Is there a gap in a qubit chain with the moves 001 ↔ 010 and 011 ↔ 110?

Each site of an infinite chain has the states |0⟩, |1⟩, and H = Σhᵢ, where hᵢ acts on 3 consecutive sites as 2P₁ + P₂, with orthogonal projectors on
P₁: 3|001⟩ − 2|010⟩
P₂: |011⟩ − 2|110⟩
Bound Δ, the infimum of the positive spectrum over all finite defects and domain walls between zero-energy states.

All bounds are rounded outwards (lower ones down, upper ones up). The percentage width comes from the printed bounds, as does the percentage after “at least”, which is rounded down.

The moves conserve the count N(1). Up to period 3, the repeating patterns on which no term acts are 0 and 1.

Upper bounds. H maps a finite defect in such patterns only to other shapes and positions of it, and any positive level among these is at least Δ (z is the Bloch phase per step, tried at ±1). A search of hundreds of defects for low levels gave these examples:
- …111 0 111… only hops, in steps of 2. On it 5H = 5 − 2z − 2z⁻¹. At z = 1 this is 1/5.
- …000 1 000… only hops, in steps of 1. On it 13H = 26 − 12z − 12z⁻¹. At z = 1 this is 2/13.

On 4 sites, h₁+h₂ splits the strings on which it acts into connected classes:
0001 0010 0100: [[18,−12,0], [−12,26,−12], [0,−12,8]]/13, eigenvalues 0, 14/13, 38/13
0011 0101 0110 1100: [[103,−60,−26,0], [−60,40,0,0], [−26,0,65,−26], [0,0,−26,52]]/65, characteristic polynomial x(325x³ − 1300x² + 1483x − 456), eigenvalues 0, 0.497, 1.26, 2.25
0111 1101 (and 1 more with this spectrum): [[1,−2], [−2,4]]/5, eigenvalues 0, 1
1001 1010: [[18,−12], [−12,8]]/13, eigenvalues 0, 2

On 5 sites, h₁+h₂+h₃ has these lowest classes:
00001 00010 00100 01000: [[18,−12,0,0], [−12,26,−12,0], [0,−12,26,−12], [0,0,−12,8]]/13, characteristic polynomial x(x − 2)(169x² − 676x + 388), eigenvalues 0, (26 − 12√2)/13, 2, (26 + 12√2)/13
00011 00101 00110 01001 01010 01100 11000: [[103,−60,−26,0,0,0,0], [−60,130,0,−60,0,0,0], [−26,0,155,0,−60,−26,0], [0,−60,0,130,−60,0,0], [0,0,−60,−60,80,0,0], [0,0,−26,0,0,65,−26], [0,0,0,0,0,−26,52]]/65, eigenvalues 0.0493, 0.471, 0.916, 1.25, …
00111 01011 01101 01110 11001 11010: [[103,−60,−26,0,0,0], [−60,53,0,−26,0,0], [−26,0,65,0,−26,0], [0,−26,0,65,0,−26], [0,0,−26,0,142,−60], [0,0,0,−26,−60,92]]/65, characteristic polynomial x(5x − 3)(5x − 7)(25x³ − 150x² + 271x − 134), eigenvalues 0, 3/5, 0.805, 7/5, 2.30, …
01111 11011 11110: [[1,−2,0], [−2,5,−2], [0,−2,4]]/5, eigenvalues 0, 3/5, 7/5
10011 10101 10110 11100: [[103,−60,−26,0], [−60,40,0,0], [−26,0,65,−26], [0,0,−26,52]]/65, characteristic polynomial x(325x³ − 1300x² + 1483x − 456), eigenvalues 0, 0.497, 1.26, 2.25
10111 11101: [[1,−2], [−2,4]]/5, eigenvalues 0, 1

Lower bounds. Let εₘ be the least nonzero level of m consecutive terms with open ends. Terms more than 2 apart commute, so their products are ≥ 0, and ‖h‖ ≤ 2. Squaring the block and adding its translates, as Knabe did, then gives Δ ≥ (mεₘ − 2² × 2)/(m − 2), which no length below makes positive. More flexibly, a semidefinite program makes Σᵢⱼhᵢhⱼ/(m − |i − j|) − γΣhᵢ/m + Y⊗1 − 1⊗Y ≥ 0 on the block, where Y acts on the excited states of m − 1 terms, within each class of strings that they connect. Over all translates Y cancels and only distant products are missing, so H² ≥ γH and Δ ≥ γ.
m | largest matrix | εₘ ≥ | in the class of | unknowns in Y | γ | seconds
3 | 7 | 0.0492 | 00011 | 12 | fails (≈ −0.99) | 0.02
4 | 13 | 0.0478 | 000111 | 62 | fails (≈ −0.69) | 0.04
5 | 24 | 0.0437 | 0001111 | 258 | 0.153846 | 0.1
6 | 46 | 0.0426 | 00011111 | – | not run | 0.03
7 | 86 | 0.0412 | 000111111 | – | not run | 0.05
8 | 166 | 0.0409 | 0001111111 | – | not run | 0.09
9 | 314 | 0.0404 | 00011111111 | – | not run | 0.2

What mattered at m = 5. Each version of that inequality is limited by a worst block state (uncertified), whose products at distance 0, 1, … add up to about the best γ, in units of its energy. With Y = 0 it has ≈0, 38, 10, 49, 3% of its energy on successive terms, whereas Y forces equal shares.
version | % of its energy in the leading parts of h | products by distance | γ
Y = 0 | P₁: 61, P₂: 39 | 1.609, −0.449, −1.973, 0.017, ≈0 | none
no products beyond distance 2 | P₂: 55, P₁: 45 | 1.4466, −0.3373, −1.0507 | 0.0586
full | P₁: 100 | 2.000, −1.846, ≈0, ≈0, ≈0 | 0.153846

So 0.153846 ≤ Δ ≤ 2/13, a width of under 0.001% of the upper bound. The level ε₉ ≤ 0.0405, with 27, 13, 50, 5, 4, 1, <1, <1, <1% of its energy on successive terms, lies at least 73% below Δ: the ends put it inside the bulk gap.